Two-sided bounds on the π ionization energies of thioxanthone

Thioxanthone, C₁₃H₈OS, has the SMILES O=c1c2ccccc2sc2ccccc12, whose order numbers its heavy atoms. It is held planar, with these (y, z) in Å and their images under y → −y: O1 (0, 2.50), C2 (0, 1.27), C3 (−1.28, 0.52), C4 (−2.47, 1.27), C5 (−3.71, 0.66), C6 (−3.79, −0.74), C7 (−2.63, −1.50), C8 (−1.36, −0.89), S9 (0, −1.94). Hydrogens lie on the outer bisectors, with C–H = 1.09 Å. Ĥ is the Coulomb Hamiltonian of 8 of its 16 valence π electrons (102 electrons in all are frozen) in 8 orbitals: π₅² π₆² π₇² π₈² of Hartree–Fock (RHF) in 6-31G, and the lowest 4 of the 7 virtual π combinations closest to the STO-3G space. Its rounded integrals define a finite-basis problem, not the continuum one. Energies are in eV, with totals counted from E(RHF) = −969.079 Eh. The Fock levels are π₅ −9.89 (16% each on C13 and C5), π₆ −9.68 (16% on O1), π₇ −9.61 (17% each on C15 and C3), π₈ −8.11 (33% on S9), π₉ 3.38 (23% on C2), π₁₀ 5.09 (16% each on C10 and C8), π₁₁ 5.86 and π₁₂ 6.07 (13% each on C14 and C4). Percentages are uncertified weights of orbitals on atoms and, below, of vectors in excitations i → a of the RHF determinant (only the largest are listed).

ψ is the lowest of 900 ¹A₁ states (in C₂v). Bound the vertical ionization energies I₁ ≤ I₂ ≤ …, counted within each symmetry, to ²B₁ and ²A₂ states of C₁₃H₈OS⁺ in the same orbitals, with trial spaces of up to n + 1 holes and n particles (1h, 2h1p, …) and sharp floors under higher levels. Bounds are rounded outwards. Widths are taken from the printed bounds; other table entries, intermediate steps and diagnostics use unrounded values.

As exceptions, the intervals for I + ε and comparisons between bounds come from the printed numbers. In the tables, the Ritz value θ₁ is an upper bound, and so is rounded up.

A converged Temple bound fixes ψ's energy at −1.3980. Counted from there, Ritz values θ_j are upper bounds on I_j. Let W be the Gram matrix of their residuals, with W₁₁ = σ₁². Let β_m be level m + 1, rounded down after an untimed diagonalization and proved by a Cholesky factorization, so that I_(m+1) ≥ β_m. If θ_m < β_m, the eigenvalues of the m×m matrix θ_j δ_jk − W_jk/√((β_m − θ_j)(β_m − θ_k)) are lower bounds on I₁ to I_m (Lehmann; Temple for m = 1).

²B₁ has 1176 states, beginning with 93% π₈ hole, 91% π₆ hole, 39% π₆ π₈ → π₉ and 45% π₈² → π₉, and β₁ = 9.76, β₂ = 14.53 and β₃ = 15.39. The bare π₈ hole has θ = 8.115 + 1.398, and 13% of its variance is from 2h1p terms; its largest part is 8.5% π₅ π₇ π₈ → π₁₀ π₁₁. At 3h2p, θ₁ = 8.246, θ₂ = 9.822, W₁₁ = 2.015, W₂₂ = 1.954 and |W₁₂| = 0.2004. Temple gives I₁ ≥ 8.246 − 2.015/(9.76 − 8.246) ≈ 6.91. For m = 2 the diagonal is 8.246 − 2.015/6.284 = 7.93 and 9.822 − 1.954/4.708 = 9.41, and the coupling 0.2004/√(6.284×4.708) = 0.0368, so I₁ ≥ 7.92 and I₂ ≥ 9.40.
space | size | ms | θ₁ | σ₁ | I₁ ≥ (m = 1) | I₁ ≥ (m = 2) | I₁ ≥ (m = 3) | I₂ without β₁
1h | 2 | 3 | 9.52 | 5.00 | −91.66 | 4.08 | – | [4.72, 11.08]
2h1p | 34 | 3 | 9.23 | 4.56 | −29.93 | 5.20 | – | [5.49, 10.80]
3h2p | 206 | 5 | 8.25 | 1.42 | 6.91 | 7.92 | −156 | [9.40, 9.83]
4h3p | 588 | 27 | 8.23 | 1.13 | 7.39 | 8.01 | 8.04 | [9.56, 9.80]
5h4p | 970 | 100 | 8.1877 | 0.194 | 8.1635 | 8.1816 | 8.1823 | [9.7544, 9.7611]
6h5p | 1142 | 160 | 8.1873 | 0.133 | 8.1760 | 8.1844 | 8.1847 | [9.7574, 9.7607]
At 1h, m = 2 is 19 times as tight as Temple. At 3h2p, m = 3 is 120 times looser than Temple.

²A₂ has 1176 states, beginning with 93% π₇ hole, 93% π₅ hole, 39% π₇ π₈ → π₉ and 30% π₈² → π₁₀, and β₁ = 10.13, β₂ = 14.84 and β₃ = 15.71. The bare π₇ hole has θ = 9.611 + 1.398, and 6.6% of its variance is from 2h1p terms; its largest part is 6.9% π₅ π₇ π₈ → π₁₀ π₁₂. At 3h2p, Temple gives I₁ ≥ 9.845 − 1.305²/(10.13 − 9.845) ≈ 3.8.
space | size | ms | θ₁ | σ₁ | I₁ ≥ (m = 1) | I₁ ≥ (m = 2) | I₁ ≥ (m = 3) | I₂ without β₁
1h | 2 | 3 | 11.01 | 4.69 | – | 5.25 | – | [5.39, 11.30]
2h1p | 34 | 3 | 10.85 | 4.45 | – | 5.68 | – | [6.03, 11.16]
3h2p | 206 | 4 | 9.85 | 1.30 | 3.87 | 9.50 | −58.95 | [9.84, 10.19]
4h3p | 588 | 27 | 9.83 | 1.13 | 5.54 | 9.57 | 9.60 | [9.95, 10.17]
5h4p | 970 | 110 | 9.7939 | 0.175 | 9.7029 | 9.7878 | 9.7887 | [10.1299, 10.1349]
6h5p | 1142 | 170 | 9.7937 | 0.137 | 9.7382 | 9.7899 | 9.7904 | [10.1316, 10.1347]
At 4h3p, m = 3 is 19 times as tight as Temple. At 3h2p, m = 3 is 12 times looser than Temple.

The best bounds, including those from β, compare with Koopmans' theorem (ε is the Fock level, as rounded) as follows, for the distinct tabulated levels enclosed to within 2 eV:
state | largest part | I | width/I | Koopmans' −ε | I + ε
1 ²B₁ | 93% π₈ hole | [8.1847, 8.1873] | 0.032% | 8.11 | [0.0747, 0.0773]
2 ²B₁ | 91% π₆ hole | [9.76, 9.7607] | 0.0072% | 9.68 | [0.0800, 0.0807]
1 ²A₂ | 93% π₇ hole | [9.7904, 9.7937] | 0.034% | 9.61 | [0.1804, 0.1837]
2 ²A₂ | 93% π₅ hole | [10.1316, 10.1347] | 0.031% | 9.89 | [0.2416, 0.2447]

So 2 ²B₁ lies at least 0.0297 eV below 1 ²A₂, against Koopmans' order.